Casimir inequalities for a spin-(½, ½, ½, 1) Heisenberg strip with four sites, one triangle, one square and one pendant spin per cell

Each cell n ∈ ℤ has spins aₙ, bₙ, cₙ and dₙ of lengths ½, ½, ½ and 1 (ħ = 1), and

H = Σₙ [aₙ·bₙ + aₙ·cₙ + cₙ·aₙ₊₁ − aₙ·aₙ₊₁ + bₙ·bₙ₊₁ − cₙ·dₙ].

Bound the ground-state energy per cell, e, in exact rationals by adding angular momenta.

Bounds and percentage ranges are rounded outwards (lower ends down, upper ends up). The gap and percentages come from the printed bounds.

Averaged over n, let x = ⟨aₙ·bₙ⟩, y = ⟨aₙ·cₙ + cₙ·aₙ₊₁⟩/2, z = ⟨aₙ·aₙ₊₁⟩, u = ⟨bₙ·bₙ₊₁⟩ and v = ⟨cₙ·dₙ⟩, so that e = x + 2y − z + u − v. A block here is two groups of spins, with one coupling inside each and one between them. The pairs in a group of total length A add up to [A(A + 1) − Σs(s + 1)]/2, and groups of lengths A ≥ B have a scalar product in [−B(A + 1), AB]. A block's lowest level, averaged over its images under the lattice's symmetries, is a linear inequality on the means, and a linear program combines these.

Single bonds give x ≥ −3/4, y ≥ −3/4, z ≤ 1/4, u ≥ −3/4 and v ≤ 1/2, so e ≥ −3/4 − 3/2 − 1/4 − 3/4 − 1/2 = −15/4 = −3.75.

Blocks of three spins:
- b₂·(b₁ + a₂) ≥ −½×(1 + 1), so x + u ≥ −1 (the last optimum had −3/2).
- c₁·(a₁ + a₂) ≥ −½×(1 + 1), so y ≥ −1/2 (was −3/4).
Then e = (x + u) + 2y − z − v ≥ −1 − 1 − 1/4 − 1/2 = −11/4 = −2.75. An optimal point is x = −1/2, y = −1/2, z = 1/4, u = −1/2, v = 1/2.

Blocks of four spins:
- a₂·(c₁ + b₂ + c₂) ≥ −½×(3/2 + 1), so x + 2y ≥ −5/4 (was −3/2).
- b₂·(b₁ + a₂ + b₃) ≥ −½×(3/2 + 1), so x + 2u ≥ −5/4 (was −3/2).
Then e = (1/2)(x + 2y) + (1/2)(x + 2u) + y − z − v ≥ −5/8 − 5/8 − 1/2 − 1/4 − 1/2 = −5/2 = −2.5. An optimal point is x = −1/4, y = −1/2, z = 1/4, u = −1/2, v = 1/2. Such blocks of five or six gain nothing in x, y, z, u and v alone.

Bring in the uncoupled p = ⟨bₙ·cₙ + cₙ·bₙ₊₁⟩/2 and q = ⟨cₙ·cₙ₊₁⟩, which must cancel in the end:
- With c₁ + b₂ + c₂ of length ½ or 3/2, 3 a₂·(c₁ + b₂ + c₂) + c₁·b₂ + c₁·c₂ + b₂·c₂ is at least −9/4 − 3/4 = −3 or −15/4 + 3/4 = −3, so 3x + 6y + 2p + q ≥ −3.
- b₂·(b₁ + b₃) ≥ −½×(1 + 1), so u ≥ −1/2.
- With b₁ + b₂ of length 0 or 1, −2 c₁·(b₁ + b₂) + b₁·b₂ is at least 0 − 3/4 = −3/4 or −1 + 1/4 = −3/4, so u − 4p ≥ −3/4.
- c₁·c₂ ≤ ½×½, so q ≤ 1/4.
Then e = (1/3)(3x + 6y + 2p + q) − z + (5/6)u + (1/6)(u − 4p) − v − (1/3)q ≥ −1 − 1/4 − 5/12 − 1/8 − 1/2 − 1/12 = −19/8 = −2.375. An optimal point is x = −1/4, y = −7/16, z = 1/4, u = −1/2, v = 1/2, p = 1/16, q = 1/4.

All two-group blocks of up to six among nine consecutive spins (ordered a₁, b₁, c₁, d₁, a₂, …), with 22 unknowns, give e ≥ −2.3496 from 21 inequalities, a separate certificate that is not printed. The uncoupled p and q were picked with hindsight, by trying subsets of the means in this program's certificate.

From above, take products of blocks in which two groups at full length are coupled to their least total spin. The projection theorem gives the moments, and a bond between blocks has their product. Periods of 1 and 2 cells were searched.
- Single spins, repeated every two cells: point a₁, a₂, b₂ up and b₁, c₁, d₁, c₂, d₂ down. Then x = (−1/4 + 1/4)/2 = 0, y = −1/4, z = 1/4, u = −1/4 and v = 1/2, so e ≤ −3/2 = −1.5.
- Pairs, repeated every two cells: couple b₁ with b₂ to a singlet, so that ⟨b₁·b₂⟩ = −3/4; point a₁, a₂ up and c₁, d₁, c₂, d₂ down. Then x = 0, y = −1/4, z = 1/4, u = (−3/4 + 0)/2 = −3/8 and v = 1/2, so e ≤ −13/8 = −1.625.
- Up to five spins: nothing lower was found.

Numerically, locally translation-invariant density matrices on 10 spins certify e ≥ −2.056 (0.9 s for the best cluster tried), and a matrix-product state of bond dimension 32 certifies e ≤ −1.963 (1 s). The gap between the rational bounds −2.3496 (from all two-group blocks) and −13/8 is 0.725, about 37% of |e| ≈ 1.963. By the numerical bounds, the rational lower bound's own error is 40 to 54% of that gap.

The matrix-product state has x = −0.117, y = −0.387, z = 0.205, u = −0.413, v = 0.454, p = 0.036 and q = 0.221 (uncertified). Its excess over −19/8 is the sum of each inequality's slack times its multiplier:

inequality | slack | multiplier | product
3x + 6y + 2p + q ≥ −3 | 0.620 | 1/3 | 0.207
z ≤ 1/4 | 0.045 | 1 | 0.045
u ≥ −1/2 | 0.087 | 5/6 | 0.073
u − 4p ≥ −3/4 | 0.193 | 1/6 | 0.032
v ≤ 1/2 | 0.046 | 1 | 0.046
q ≤ 1/4 | 0.029 | 1/3 | 0.010

These products, from the rounded means, add up to 0.413.